Contact forces on a line: energy bounds for AAB, AAC and AABC with masses 1 : 1 : 2

Particles on a continuous line, at zero total momentum, have H = Σpᵢ²/2mᵢ − Σgᵢⱼ δ(xᵢ − xⱼ), with ħ = 1, masses m_A = 1, m_B = 1 and m_C = 2, and couplings g_AA = 1, g_AB = 4, g_AC = 4 and g_BC = 1. Like particles are bosons. Bound the bottom E of the spectrum of AAB, AAC and AABC, and test its stability.

Bounds given as decimals are rounded outwards (lower ones down, upper ones up), and decimal values of ε down. Percentages come from the printed numbers.

Pairs. If the kinetic energy is shared out as Σaᵢⱼpᵢⱼ², with pᵢⱼ conjugate to xᵢ − xⱼ, each attractive pair contributes at least −g²/4a. With μ the reduced mass, the naive a = 1/[2μ(N − 1)], for N particles, drops the pairs' overall motion, and Hall and Post's a = (mᵢ + mⱼ)/(2μΣm) does not. Their optimized version also mixes spectators' momenta into each pᵢⱼ (particles are numbered alphabetically). Percentages are gaps to the best upper bound, relative to its size.
For AAB, the attractive pairs AA and AB get a = (1/2, 1/2) and E ≥ −1/2 + 2 × (−8) = −33/2 (70%), or a = (2/3, 2/3) and E ≥ −3/8 + 2 × (−6) = −99/8 (27%). With p₁₂ = (p₁ − p₂)/2 and p₁₃ = (p₁ − p₃)/2 − (1/6)p₂, the shares can be a = (0.25000, 0.84375), rounded down, and E ≥ −10.482 (7.9%).
For AAC, the attractive pairs AA and AC get a = (1/2, 3/8) and E ≥ −1/2 + 2 × (−32/3) = −131/6 (75%), or a = (1/2, 9/16) and E ≥ −1/2 + 2 × (−64/9) = −265/18 (18%). With p₁₂ = (p₁ − p₂)/2 and p₁₃ = (p₁ − p₃)/2 − (3/11)p₂, the shares can be a = (0.2071, 0.6639), rounded down, and E ≥ −13.26 (6.2%).
For AABC, the attractive pairs AA, AB, AC and BC get a = (1/3, 1/3, 1/4, 1/4) and E ≥ −3/4 + 2 × (−12) + 2 × (−16) − 1 = −231/4 (110%), or a = (2/5, 2/5, 9/20, 9/20) and E ≥ −5/8 + 2 × (−10) + 2 × (−80/9) − 5/9 = −935/24 (42%). With p₁₂ = (p₁ − p₂)/2, p₁₃ = (p₁ − p₃)/2 − (3/94)p₂ + (7/94)p₄, p₁₄ = (p₁ − p₄)/2 − (7/36)p₂ − (1/18)p₃ and p₃₄ = (p₃ − p₄)/2 − (11/86)(p₁ + p₂), the shares can be a = (0.15187, 0.60025, 0.52717, 0.14555), rounded down, and E ≥ −31.87 (16%).

Orderings. Cut space into the orderings of the particles, and split each contact's g into shares y and y′ for the two orderings that meet there. In one ordering, give the particles numbers u that step up by y from left to right. Completing the squares |∂ᵢΨ + 2mᵢuᵢΨ|², with Σmu shifted to 0, absorbs those shares and leaves the energy ε = −2[Σmu² − (Σmu)²/Σm], so E ≥ min ε. One choice is y = g/2. Another is Barta's, 2mᵢuᵢ = −∂ᵢ ln ψ for ψ = exp(−Σκᵢⱼ|xᵢ − xⱼ|) with κ = μg, and then ε is ψ's local energy. Mirror images are counted together.
For AAB, κ = 1/2 (AA) and 2 (AB).
ordering | ε for y = g/2 | 2mu from ψ | its ε
AAB | −7 | −5/2, −3/2, 4 | −49/4
ABA | −16 | −5/2, 0, 5/2 | −25/4
Halving is limited by ABA, where u = (0, 2, 4) and E ≥ −2[20 − 6²/3] = −16 (65%). Barta's choice is limited by AAB, and gives E ≥ −49/4 (26%).
For AAC, κ = 1/2 (AA) and 8/3 (AC).
ordering | ε for y = g/2 | 2mu from ψ | its ε
AAC | −83/8 | −19/6, −13/6, 16/3 | −521/36
ACA | −16 | −19/6, 0, 19/6 | −361/36
Halving is limited by ACA, where u = (0, 2, 4) and E ≥ −2[24 − 8²/4] = −16 (28%). Barta's choice is limited by AAC, and gives E ≥ −521/36 (16%).
For AABC, κ = 1/2 (AA), 2 (AB), 8/3 (AC) and 2/3 (BC).
ordering | ε for y = g/2 | 2mu from ψ | its ε
AABC | −83/5 | −31/6, −25/6, 10/3, 6 | −439/12
AACB | −73/5 | −31/6, −25/6, 14/3, 14/3 | −1381/36
ABAC | −272/5 | −31/6, −2/3, −1/6, 6 | −271/12
ABCA | −103/5 | −31/6, −2/3, 2/3, 31/6 | −973/36
ACAB | −208/5 | −31/6, −2/3, 7/6, 14/3 | −901/36
BAAC | −143/5 | −14/3, −7/6, −1/6, 6 | −247/12
Halving is limited by ABAC, where u = (0, 2, 4, 6) and E ≥ −2[92 − 18²/5] = −272/5 (98%). Barta's choice is limited by AACB, and gives E ≥ −1381/36 (40%).

Best shares. Maximizing min ε, with y + y′ ≥ g at each contact, is a convex problem, whose solution is rounded here. The last column compares its multipliers with the orderings' probabilities in the best one-term trial state, each rounded so that they add up to 1. For AAB:
ordering | y | ε | probability
AAB | 0.5, 2.43 | −9.827 | 0.637 / 0.587
ABA | 1.57, 1.57 | −9.860 | 0.363 / 0.413
So E ≥ −9.860, and with six decimals in y, E ≥ −9.839 (1.3%, 0.05 s).
For AAC:
ordering | y | ε | probability
AAC | 0.5, 2.23 | −12.56 | 0.588 / 0.559
ACA | 1.77, 1.77 | −12.54 | 0.412 / 0.441
So E ≥ −12.56, and with six decimals in y, E ≥ −12.543 (0.42%, 0.01 s).
For AABC:
ordering | y | ε | probability
AABC | 0.5, 3.12, 0.01 | −27.62 | 0.128 / 0.114
AACB | 0.5, 2.72, 0.99 | −27.70 | 0.175 / 0.150
ABAC | 1.94, 0.88, 1.61 | −27.73 | 0.148 / 0.160
ABCA | 2.34, 0.5, 2.39 | −27.70 | 0.195 / 0.197
ACAB | 2.11, 1.28, 1.66 | −27.69 | 0.205 / 0.209
BAAC | 2.06, 0.5, 1.89 | −27.69 | 0.149 / 0.170
So E ≥ −27.73, and with six decimals in y, E ≥ −27.69 (0.76%, 0.05 s).

Upper bounds. The state exp(−Σ c × gap between neighbours) is continuous if each rate c depends only on the two groups that the gap separates, and an ordering then has weight Π1/c, as does its mirror image.
For AAB, ψ has c = 5/2 (A|AB) and 4 (B|AA), and the weighted mean of its ε gives E ≤ −115/12. Rates (2.7, 3.8) give −9.684, and a sum of six such terms gives −9.716 (0.4 s).
For AAC, ψ has c = 19/6 (A|AC) and 16/3 (C|AA), and the weighted mean of its ε gives E ≤ −1045/84. Rates (3.3, 5.2) give −12.478, and a sum of six such terms gives −12.491 (0.2 s).
For AABC, ψ has c = 31/6 (A|ABC), 14/3 (B|AAC), 6 (C|AAB), 28/3 (AA|BC) and 35/6 (AB|AC), and the weighted mean of its ε gives E ≤ −27.18. Rates (5.1, 4.8, 6.3, 8.8, 6.3) give −27.39, and a sum of six such terms gives −27.48 (1.8 s).

Result. The same method bounds the fragments, whose energies are the break-up thresholds. For AAB, −9.839 ≤ E ≤ −9.716. The thresholds obey E(AB) ≥ −4 and E(AA) ≥ −1/4, so AAB is stable by at least 5.7. For AAC, −12.543 ≤ E ≤ −12.491. The thresholds obey E(AC) ≥ −16/3 and E(AA) ≥ −1/4, so AAC is stable by at least 7.1. For AABC, −27.69 ≤ E ≤ −27.48. The thresholds obey E(AAC) ≥ −12.55, E(ABC) ≥ −11.79, E(AAB) ≥ −9.84 and E(AC) + E(AB) ≥ −9.34, and the rest are no lower than the last, so AABC is stable by at least 14.